CO₃²⁹⁺ as a chain with a short middle bond: a lower bound from the local energy of a combination of Slater functions

An electron moves around these fixed nuclei, with positions (x, y, z) in bohr:
  1: charge 6 at (0, 0, −0.505)
  2: charge 8 at (0, 0, −0.193)
  3: charge 8 at (0, 0, 0.047)
  4: charge 8 at (0, 0, 0.359)
E is the ground-state energy. In atomic units, without the constant repulsion between the nuclei, H = −∇²/2 + V, where V is the sum over the nuclei of −(charge)/(distance from the nucleus). Write Δ for ∇².
A variational calculation with many Gaussians gives E ≈ −106.2 (computed). The task is to prove a lower bound without a basis set.

Terms that are alike share a coefficient, and are written as sums:
  Σ is over all the nuclei
  Σ_A is over nucleus 1
  Σ_B is over nucleus 2
  Σ_D is over nucleus 4
  Σ_K is over the pair (2, 3), 0.24 apart
  Σ_L is over the pair (1, 2), 0.31 apart
  Σ_M is over the pair (3, 4), 0.31 apart
Inside a sum, a is the electron's distance from the first nucleus and b from the second. So |∇a| = 1 and Δa = 2/a, and c = ∇a·∇b is the cosine of the angle between the directions to the two nuclei. Also r² = x² + y² + z².

For a positive function P, which may have cusps but no kink across a surface, the local energy of φ = P is
  W = Hφ/φ = V − ΔP/(2P).
For any state ψ, integration by parts gives ⟨ψ|H − W|ψ⟩ = ∫|∇ψ − ψ∇φ/φ|²/2 ≥ 0, so E ≥ inf W (Barta's inequality). If P is a linear combination of fixed functions, W ≥ a given bound is one linear constraint on the coefficients for each point, so the best bound comes from linear programs, and needs no integrals. Only a few constraints are active. Adding a multiple of f to P changes W at the rate ((V − W)f − Δf/2)/P. The sum of these rates, weighted by the active constraints' Lagrange multipliers, is the rate at which the best bound starts to change, so it gives the coefficient's sign. The exception is an f that outgrows P far away, as a negative coefficient would then make P negative. Limits are for ε → 0⁺. Where W diverges, the constraint is that its leading coefficient is not negative, and the rates are those of that coefficient. The rates use the printed coefficients. Multipliers and optimized values are only computed. The multipliers add up to 1, apart from those where W diverges, and negligible ones are left out. “Proved” means that P > 0 and W ≥ the bound were verified for all configurations by interval arithmetic on boxes, with 1/r as a coordinate far away, and with each pole bounded through its coefficient. Proved bounds are rounded down, and the gaps and their percentages come from the bounds and E as printed.

Far away, W tends to −k²/2 if P falls off as exp(−kr), so the bound can only approach E if k ≤ √(−2E) ≈ 14.6. Start with equal orbitals on all the nuclei, P = Σ(exp(−12a)). At a nucleus, W has a pole with coefficient 12/P minus the charge. For one nucleus of each kind:
  nucleus 1: P ≈ 1.025, coefficient 5.707
  nucleus 2: P ≈ 1.081, coefficient 3.101
  nucleus 3: P ≈ 1.081, coefficient 3.101
  nucleus 4: P ≈ 1.025, coefficient 3.707
No pole is negative, and E ≥ −140 is proved, which leaves a gap of 34 to the computed E. W is lowest at (0, 0, −0.07), 0.12 from nuclei 2 and 3, which is constraint (1).

Each new term comes from a scan of simple ones, with exponents and constants sized from the variational calculation. Every candidate in turn is added, with all the coefficients roughly optimized, and is set aside if that fails or makes them very large. One of the rest is picked by how close its bound comes to the computed E, with a penalty for a long formula. The other candidates shown are sampled afterwards, favouring those that gain, but leaving out any that beat it or nearly tie. Pairs of the candidates shown are tried too, though some may be skipped. A pair is kept only if it looks clearly better than those tried that include the term picked and have no tiny coefficient. The search also tries dropping a term that it added earlier. These tries are reported only when they are adopted.

Round 1. About 130 candidates are tried for a term βf, including these:
  f = Σ_K(exp(−12a)/(0.2 + b)), Δf = Σ_K((−24/(a(0.2 + b)) + 144/(0.2 + b) − 2/(b(0.2 + b)²) + 24c/(0.2 + b)² + 2/(0.2 + b)³) exp(−12a)).
  f = Σ_M(exp(−10a − 10b)), Δf = Σ_M((−20/a − 20/b + 200 + 200c) exp(−10a − 10b)).
  f = exp(−12√(0.02 + r²)), Δf = (144r²/(0.02 + r²) + 12r²/((0.02 + r²)√(0.02 + r²)) − 36/√(0.02 + r²)) exp(−12√(0.02 + r²)).
  f = Σ_D(a exp(−20a)), Δf = Σ_D((2/a − 80 + 400a) exp(−20a)).
  f = Σ_M(ab exp(−10a − 10b)), Δf = Σ_M((2a/b + 2b/a − 20a(2 + c) − 20b(2 + c) + 2c + 200ab(1 + c)) exp(−10a − 10b)).
  f = Σ_K(a exp(−12b)), Δf = Σ_K((2/a − 24a/b + 144a − 24c) exp(−12b)). It outgrows P far away, so β ≥ 0.
With all the coefficients optimized again:
  f | rate at (1) | best β | bound
  Σ_K(exp(−12a)/(0.2 + b)) | 80 | 0.19 | −129
  Σ_M(exp(−10a − 10b)) | −1.0 | −0.58 | −139
  exp(−12√(0.02 + r²)) | 20 | 2.1 | −127
  Σ_D(a exp(−20a)) | −0.023 | no gain (meaning under about 1% of what is left to gain)
  Σ_M(ab exp(−10a − 10b)) | 0.00064 | no gain
  Σ_K(a exp(−12b)) | −9.9 | no gain
Keep exp(−12√(0.02 + r²)), so that P = Σ(exp(−12a)) + β exp(−12√(0.02 + r²)).
With β = 2, E ≥ −127 is proved, which leaves a gap of 21.
At the optimum, the active constraints are:
  (1) (0, 0, 0.21), 0.15 from nucleus 4: multiplier 0.87
  (2) (0, 0, −0.12), 0.073 from nucleus 2: multiplier 0.13

Round 2. About 130 candidates are tried for a term γf, including these:
  f = Σ_K(exp(−12a − 6b)), Δf = Σ_K((−24/a − 12/b + 180 + 144c) exp(−12a − 6b)).
  f = z² exp(−12√(0.05 + r²))/(0.05 + r²), Δf = (2/(0.05 + r²) − 84z²/((0.05 + r²)√(0.05 + r²)) − 14z²/(0.05 + r²)² + 144r²z²/(0.05 + r²)² + 60r²z²/((0.05 + r²)²√(0.05 + r²)) + 8r²z²/(0.05 + r²)³) exp(−12√(0.05 + r²)).
  f = Σ_M(exp(−12b)/(0.2 + a)), Δf = Σ_M((−24/(b(0.2 + a)) + 144/(0.2 + a) − 2/(a(0.2 + a)²) + 24c/(0.2 + a)² + 2/(0.2 + a)³) exp(−12b)).
  f = Σ_K((b − a) exp(−12b)), Δf = Σ_K((−2/a + 2/b − 48 + 24a/b − 144a + 144b + 24c) exp(−12b)).
With all the coefficients optimized again:
  f | rates at (1), (2) | weighted sum | best γ | bound
  Σ_K(exp(−12a − 6b)) | −0.72, 23 | 2.4 | no gain
  z² exp(−12√(0.05 + r²))/(0.05 + r²) | 2.4, 1.2 | 2.2 | 11 | −118.8
  Σ_M(exp(−12b)/(0.2 + a)) | 52, −1.5 | 45 | 0.0057 | −126.4
  Σ_K((b − a) exp(−12b)) | −1.0, 4.4 | −0.30 | no gain
Keep z² exp(−12√(0.05 + r²))/(0.05 + r²), so that P = Σ(exp(−12a)) + β exp(−12√(0.02 + r²)) + γz² exp(−12√(0.05 + r²))/(0.05 + r²).
With γ = 10 and β = 2, E ≥ −118.9 is proved, which leaves a gap of 13.

Round 3. About 130 candidates are tried for a term δf, including these:
  f = Σ_L(exp(−12b)/(0.2 + a)), Δf = Σ_L((−24/(b(0.2 + a)) + 144/(0.2 + a) − 2/(a(0.2 + a)²) + 24c/(0.2 + a)² + 2/(0.2 + a)³) exp(−12b)).
  f = Σ_L(exp(−12b)/(0.5 + a)), Δf = Σ_L((−24/(b(0.5 + a)) + 144/(0.5 + a) − 2/(a(0.5 + a)²) + 24c/(0.5 + a)² + 2/(0.5 + a)³) exp(−12b)).
  f = Σ_A(exp(−40a)), Δf = Σ_A((1600 − 80/a) exp(−40a)).
  f = Σ_A(exp(−20a)), Δf = Σ_A((400 − 40/a) exp(−20a)).
With all the coefficients optimized again:
  f | best δ | bound
  Σ_L(exp(−12b)/(0.2 + a)) | 0.056 | −117.2
  Σ_L(exp(−12b)/(0.5 + a)) | 0.12 | −116.9
  Σ_A(exp(−40a)) | −0.17 | −118.6
  Σ_A(exp(−20a)) | −0.41 | −117.3
Keep Σ_L(exp(−12b)/(0.5 + a)), so that P = Σ(exp(−12a)) + β exp(−12√(0.02 + r²)) + γz² exp(−12√(0.05 + r²))/(0.05 + r²) + δ Σ_L(exp(−12b)/(0.5 + a)).
With δ = 0.1, γ = 9 and β = 2.02, E ≥ −117.2 is proved, which leaves a gap of 11.
At the optimum, the active constraints are:
  (1) (0, 0, −0.12), 0.073 from nucleus 2: multiplier 0.6
  (2) (0.18, 0, −0.01), 0.19 from nucleus 3: multiplier 0.31
  (3) (0, 0, 0.01), 0.037 from nucleus 3: multiplier 0.09

Round 4. So far k = 12. Try other values in P = Σ(exp(−ka)) + β exp(−k√(0.02 + r²)) + γz² exp(−k√(0.05 + r²))/(0.05 + r²) + δ Σ_L(exp(−kb)/(0.5 + a)), optimizing the coefficients for each:
  k = 10: −127.5
  k = 11: −121.4
  k = 12: −116.9
  k = 13: −118.6
  k = 14: −126.0
So k stays at 12.

Round 5. About 130 candidates are tried for a term ηf, including these:
  f = Σ_K(exp(−10a − 10b)), Δf = Σ_K((−20/a − 20/b + 200 + 200c) exp(−10a − 10b)).
  f = Σ_M((a − b) exp(−12a)), Δf = Σ_M((2/a − 2/b − 48 + 24b/a + 144a − 144b + 24c) exp(−12a)).
  f = Σ_B(a³ exp(−12a)), Δf = Σ_B((12a − 96a² + 144a³) exp(−12a)). It outgrows P far away, so η ≥ 0.
  f = Σ_K(exp(−20a − 20b)), Δf = Σ_K((−40/a − 40/b + 800 + 800c) exp(−20a − 20b)).
  f = Σ_K((a − b) exp(−12a)), Δf = Σ_K((2/a − 2/b − 48 + 24b/a + 144a − 144b + 24c) exp(−12a)).
With all the coefficients optimized again:
  f | rates at (1), (2), (3) | weighted sum | best η | bound
  Σ_K(exp(−10a − 10b)) | 12, −1.6, 12 | 7.8 | 0.31 | −115.0
  Σ_M((a − b) exp(−12a)) | 2.8, −0.027, −28 | −0.85 | −1.0 | −116.5
  Σ_B(a³ exp(−12a)) | −0.11, 0.097, −0.10 | −0.045 | no gain
  Σ_K(exp(−20a − 20b)) | 2.9, −0.18, 3.4 | 2.0 | 2.6 | −114.6
  Σ_K((a − b) exp(−12a)) | 6.5, 1.1, 1.2 | 4.3 | 1.4 | −115.0
Keep Σ_K(exp(−20a − 20b)), so that P = Σ(exp(−12a)) + β exp(−12√(0.02 + r²)) + γz² exp(−12√(0.05 + r²))/(0.05 + r²) + δ Σ_L(exp(−12b)/(0.5 + a)) + η Σ_K(exp(−20a − 20b)).
With η = 2, δ = 0.3, γ = 7 and β = 2.2, E ≥ −114.7 is proved, which leaves a gap of 8.5.

So far, P = Σ(exp(−12a)) + 2.2 exp(−12√(0.02 + r²)) + 7z² exp(−12√(0.05 + r²))/(0.05 + r²) + 0.3 Σ_L(exp(−12b)/(0.5 + a)) + 2 Σ_K(exp(−20a − 20b))
gives E ≥ −114.7. The gap is 8.0% of the binding energy, −E.

The search went further. Those steps are left out, as each gained little or was not proved, but they did lead to a better bound. The best one proved is E ≥ −114.1, which leaves a gap of 7.9, and comes from
  P = Σ(exp(−12a)) + 2.37 exp(−12√(0.02 + r²)) + 8z² exp(−12√(0.05 + r²))/(0.05 + r²) + 0.03 Σ_L(exp(−12b)/(0.5 + a)) + 3 Σ_K(exp(−20a − 20b)) + 0.8 Σ_L((a − b) exp(−12a)).